Temple's bound for H₆⁵⁺ as a piece of the face-centred cubic lattice

Nuclei 1–6, each of charge 1, are fixed at (0,0,0), (0,0,2), (0,1,1), (1,0,1), (1,1,0) and (1,1,2), in units of 2/√2. An electron in ℝ³, at distances r₁, …, r₆ from them, has H = −½Δ − 1/r₁ − … − 1/r₆ in atomic units. We enclose its ground energy E from a trial function's mean ⟨H⟩ and variance σ².

Bounds are rounded outwards (lower ones down, upper ones up), and gaps come from the printed numbers. Each basis's ⟨H⟩ and Eckart's numerator are rounded up, and ρ and Eckart's denominator down.

The point group D₂h makes the sites within {1,2,5,6} and {3,4} equivalent. The distances, which the sums use unrounded, are
site | to 1 | to 2 | to 3 | to 4 | to 5 | to 6 | others' charge/distance, summed | ⟨H⟩ in its 1s orbital
1 | 0 | 2.83 | 2 | 2 | 2 | 3.46 | 2.14 | −2.55
3 | 2 | 2 | 0 | 2 | 2 | 2 | 2.50 | −2.86

The ground state has no node, so the group leaves it unchanged, and all trial functions below are invariant too. If ρ is at most the next level of that symmetry, then ⟨(H−E)(H−ρ)⟩ ≥ 0, so E ≥ ⟨H⟩ − σ²/(ρ − ⟨H⟩) once ⟨H⟩ < ρ. Birman–Schwinger with N Sturmian shells on each of the 6 sites and a bounded tail certifies these floors under the first three such levels:
N | lowest | second | third | time
2 | −3.86 | −3.49 | −2.68 | 20 ms
4 | −3.34 | −2.21 | −1.69 | 20 ms
6 | −3.32 | −2.09 | −1.66 | 20 ms
8 | −3.31 | −2.07 | −1.65 | 60 ms
12 | −3.31 | −2.06 | −1.65 | 0.4 s
17 | −3.305 | −2.050 | −1.646 | 5.1 s
So take ρ = −2.05.

As a first trial function u, add up
4e^(−0.6rᵢ²) + 3e^(−4rᵢ²) for i = 1,2,5,6;
10e^(−0.6rᵢ²) + 5e^(−4rᵢ²) for i = 3,4.
With T = −½Δ and V = T − H, normalized u has ⟨T⟩ = 0.60, ⟨V⟩ = 3.83, ‖Tu‖² = 1.13587, 2⟨Tu,Vu⟩ = 6.20744 and ⟨V²⟩ = 16.02187. So ⟨H⟩ is in [−3.24, −3.23] and σ² = ‖Hu‖² − ⟨H⟩² ≈ 1.13587 − 6.20744 + 16.02187 − 10.47232, from unrounded integrals, is at most 0.478, which gives E ≥ −3.24 − 0.478/1.18 ≥ −3.65.

Now give each site Gaussians with exponents 0.03×2.5ʲ, j = 0–31 for s, 1–10 for p, 1–6 for d and 2–4 for f, and keep their combinations of that symmetry; the interval integrals take 6.8 s. Temple uses the Ritz vector, and Lehmann's bound is Temple's maximized over the basis, which grows in j or in angular momentum, whichever gives the smaller σ². The split is the percentage of σ² within 0.1 of a site, from 0.1 to 1, and beyond 1 (uncertified).
basis | size | ⟨H⟩ | σ² ≤ | split | Temple | Lehmann | its gap/(−E)
s, j≤3 | 8 | −3.198 | 0.666 | 30/50/20 | −3.78 | −3.71 | 15%
s, j≤6 | 14 | −3.243 | 0.436 | 56/24/20 | −3.61 | −3.55 | 9.3%
s, j≤10 | 22 | −3.245 | 0.210 | 27/31/42 | −3.43 | −3.39 | 4.4%
sp, j≤10 | 52 | −3.3031 | 0.0593 | 84/10/6 | −3.351 | −3.347 | 1.3%
sp, j≤15 | 62 | −3.30311 | 0.0147 | 40/35/25 | −3.3149 | −3.3120 | 0.27%
spd, j≤15 | 92 | −3.30441 | 0.00574 | 94/4/2 | −3.3090 | −3.3088 | 0.13%
spd, j≤20 | 102 | −3.304411 | 0.000901 | 63/23/14 | −3.30513 | −3.30503 | 0.019%
spd, j≤25 | 112 | −3.304411 | 0.000438 | 24/46/30 | −3.30477 | −3.30466 | 0.0075%
spdf, j≤25 | 130 | −3.3044357 | 8.75×10⁻⁵ | 70/18/12 | −3.304506 | −3.304497 | 0.0019%
spdf, j≤31 | 142 | −3.3044357 | 3.60×10⁻⁵ | 27/44/29 | −3.304465 | −3.304457 | 0.00064%
In the last row Temple's bound is 3.60×10⁻⁵/1.25 ≈ 2.9×10⁻⁵ under ⟨H⟩, and beats the Sturmian floor −3.305.

Raising the top exponent from 27940 to 2.7×10⁶ divides σ² by 6.4 and lifts Temple's bound by 0.0039, while the unrounded ⟨H⟩ moves by 8×10⁻⁹. A missing cusp costs variance in proportion to (charge × ψ)² at the site. The best ψ has |ψ| = 0.21 at {1,2,5,6} and |ψ| = 0.41 at {3,4}, which, counting every site, predicts shares of 34% and 66%; within 0.1 of the sites, the row spd, j≤15 has 34% and 66%.

Leaving out some of the 142 functions moves the two unrounded bounds as follows:
left out | ⟨H⟩ rises by | Lehmann falls by
j>10 | 6.7×10⁻⁶ | 0.039
exponents up to 0.075 | 9.6×10⁻⁸ | 6.2×10⁻⁷
p | 0.0013 | 0.0068
d | 0.00064 | 0.0020
f | 2.4×10⁻⁵ | 0.00015
those on {1,2,5,6} | 0.019 | 0.016
those on {3,4} | 0.026 | 0.0087

The second level's floor from N = 2, −3.49, is under E itself and can't serve as ρ. With ρ = −2.21 from N = 4, Temple's last gap would be 3.3×10⁻⁵ in place of 2.9×10⁻⁵. Ignoring symmetry, ρ couldn't exceed the first excited level, about −2.651 (uncertified), which would widen the gap at least 1.9-fold. Lehmann's method with two levels under ρ = −1.65 gives E ≥ −3.304452. Its floor for the second level of this symmetry, with the second Ritz value, puts that level in [−2.04814, −2.04796], which is [1.25629, 1.25650] above E. By Eckart's inequality, at most (⟨H⟩ − E)/(ρ − E) ≤ 1.7×10⁻⁵/1.25 ≤ 1.4×10⁻⁵ of the last Ritz vector's squared norm lies outside the true state. Altogether −3.304452 ≤ E ≤ −3.3044357.